TM gap above band 1 of a square photonic crystal of round rods, with plane group p4mm

Light in the plane of an infinite crystal obeys −∇²E = (2πν)² εE, for the field perpendicular to the plane, where ν is 1 over the vacuum wavelength. The cell is spanned by perpendicular vectors of length 1. With centres in fractional coordinates, ε = 6 in a disc of radius 0.23 centred at (1/2, 1/2); and ε = 1 elsewhere. Bound max ν₁(k) and min ν₂(k) over the Brillouin zone.

Bounds, including that on |k|, are rounded outwards (lower ones down, upper ones up). So are the percentages that bound gap/midgap, which come from the printed bounds on ν.

Wave vectors are listed in the reciprocal basis, so exp(2πi G·r) is periodic for integers G = (h, j), and |G|² = h² + j². The discs fill f = π×0.23² ≈ 0.1662 of the cell. So ε has mean 1.831 and Fourier coefficients 5 × f F S, where F = 2J₁(x)/x at x = 2π|G| × radius, and S is the mean of exp(−2πi G·r) over the centres. These are the first few, with each entry calculated from unrounded values:

G | G² | x | F | S | coefficient
(1, 0) | 1 | 1.45 | 0.761 | −1 | −0.632
(1, 1) | 2 | 2.04 | 0.561 | 1 | 0.466
(2, 0) | 4 | 2.89 | 0.262 | 1 | 0.218
(2, 1) | 5 | 3.23 | 0.154 | −1 | −0.128
(2, 2) | 8 | 4.09 | −0.048 | 1 | −0.040
(3, 0) | 9 | 4.34 | −0.084 | −1 | 0.070
(3, 1) | 10 | 4.57 | −0.109 | 1 | −0.091

Write [g] for a function's matrix in the kept plane waves. Ritz's method, with [ε], gives upper bounds. By Cauchy–Schwarz, multiplication by a positive g is at least the operator that is [1/g]⁻¹ on those waves and 0 on the rest. Apply that to g = c − ε, with a constant c > 6. The omitted waves then decouple and see ε = c. So replacing [ε] by c − [1/g]⁻¹ gives lower bounds, so long as each omitted wave has |k + G|² ≥ cν².

For example, at k = (1/2, 0) keep the two waves with |k + G|² = 0.25, the next having 1.25. The better standing wave puts 0.1662 + 0.1264 of its square in the discs, so ν₁² ≤ 0.25/(0.2926×6 + 0.7074×1), or ν₁ ≤ 0.319. For ν = 0.29, c ≈ 14.86, and the replacement's larger eigenvalue is c − 1/(0.2926×0.11287 + 0.7074×0.072150) ≈ 2.964, at most |k|²/ν² ≈ 2.973. So ν₁ ≥ 0.29 there.

Symmetry and time reversal leave 1/8 of the zone, a triangle with corners Γ = (0, 0), X = (1/2, 0) and M = (1/2, 1/2). There |k| ≤ 0.7072, so c = (least omitted |G| − 0.7072)²/0.68², rounded down, serves up to ν = 0.68. Where a coarse search puts the edges:

waves | next G² | c | ν₁ at M | ν₂ at X | time
13 | 5 | 5.05 | ≤ 0.365, no lower bound | ≤ 0.449, no lower bound | 2 ms
45 | 16 | 23.4 | [0.3580, 0.3607] | [0.4413, 0.4442] | 5 ms
137 | 45 | 77.8 | [0.36011, 0.36049] | [0.44353, 0.44397] | 23 ms
349 | 113 | 212 | [0.360383, 0.360466] | [0.443833, 0.443929] | 0.2 s

With 349 waves, the symmetry points and corners have:

k | vacuum ν² | ν₁ | ν₂
Γ | 0, 1 (×4) | [0.000, 0.001] | [0.636, 0.637]
X | 1/4 (×2) | [0.300, 0.301] | [0.443, 0.444]
M | 1/2 (×4) | [0.360, 0.361] | [0.562, 0.563]

The quadratic form is convex in k. So on a triangle, the top Ritz value in the centre's lowest state is greatest at a corner, and bounds ν₁ from above. Five triangles give ν₁ ≤ 0.3700:

corners | its ν there
Γ, X, (1/4, 1/4) | 0.0498, 0.3527, 0.2516
(1/4, 1/4), X, (1/2, 1/4) | 0.2719, 0.3166, 0.3469
(1/4, 1/4), (1/2, 1/4), (3/8, 3/8) | 0.2669, 0.3484, 0.3381
(3/8, 3/8), (1/2, 1/4), (1/2, 3/8) | 0.3425, 0.3329, 0.3542
(3/8, 3/8), (1/2, 3/8), M | 0.3455, 0.3532, 0.3700

For ν₂, take the lower-bound form, replace it by its tangent in k at the centre, and add a large penalty, of rank one, on its own lowest state there. The least eigenvalue is then at most ν₂², and concave in k, so it's least at a corner. Five triangles give ν₂ ≥ 0.4043:

corners | its ν there
Γ, (1/4, 0), (1/4, 1/4) | 0.6183, 0.5325, 0.5227
(1/4, 0), (3/8, 1/8), (1/4, 1/4) | 0.5297, 0.4816, 0.5329
(1/4, 0), X, (3/8, 1/8) | 0.5246, 0.4096, 0.4834
(1/4, 1/4), X, (1/2, 1/4) | 0.5143, 0.4043, 0.4690
(1/4, 1/4), (1/2, 1/4), M | 0.4970, 0.4740, 0.5262

Now bisect the worst cell repeatedly, each half keeping its parent's bound if that is better.

triangles | max ν₁ ≤ | min ν₂ ≥ | gap/midgap ≥ | time
1 + 1 | 0.4656 | 0.3733 | not proved | 63 ms
5 + 5 | 0.3700 | 0.4043 | 8.8% | 0.4 s
20 + 20 | 0.3605 | 0.4435 | 20.6% | 1.6 s
20 + 80 | 0.3605 | 0.4438 | 20.7% | 5.8 s

So 0.3605 < ν < 0.4438 has no TM mode. Conversely ν₁ ≥ 0.360383 at M and ν₂ ≤ 0.443929 at X, which encloses both edges and limits the ratio to 20.8%. Before rounding, the cutoff's uncertainty in those two levels makes up nearly all of the enclosures' combined width. Those two Ritz states hold 91% and 32% of their electric energy where ε = 6.

TE modes fill this gap: band 1 runs from 0 at Γ to above 0.562 at M.

With 145 waves and other sizes:

radius | max ν₁ | min ν₂
0.2 | [0.384, 0.385] | [0.465, 0.466]
0.22 | [0.367, 0.368] | [0.451, 0.452]
0.24 | [0.353, 0.354] | [0.435, 0.436]
0.26 | [0.341, 0.342] | [0.417, 0.419]

Raising ε anywhere lowers every frequency, so 0.385 < ν < 0.417 stays free of TM modes even if each radius errs independently by up to 0.03.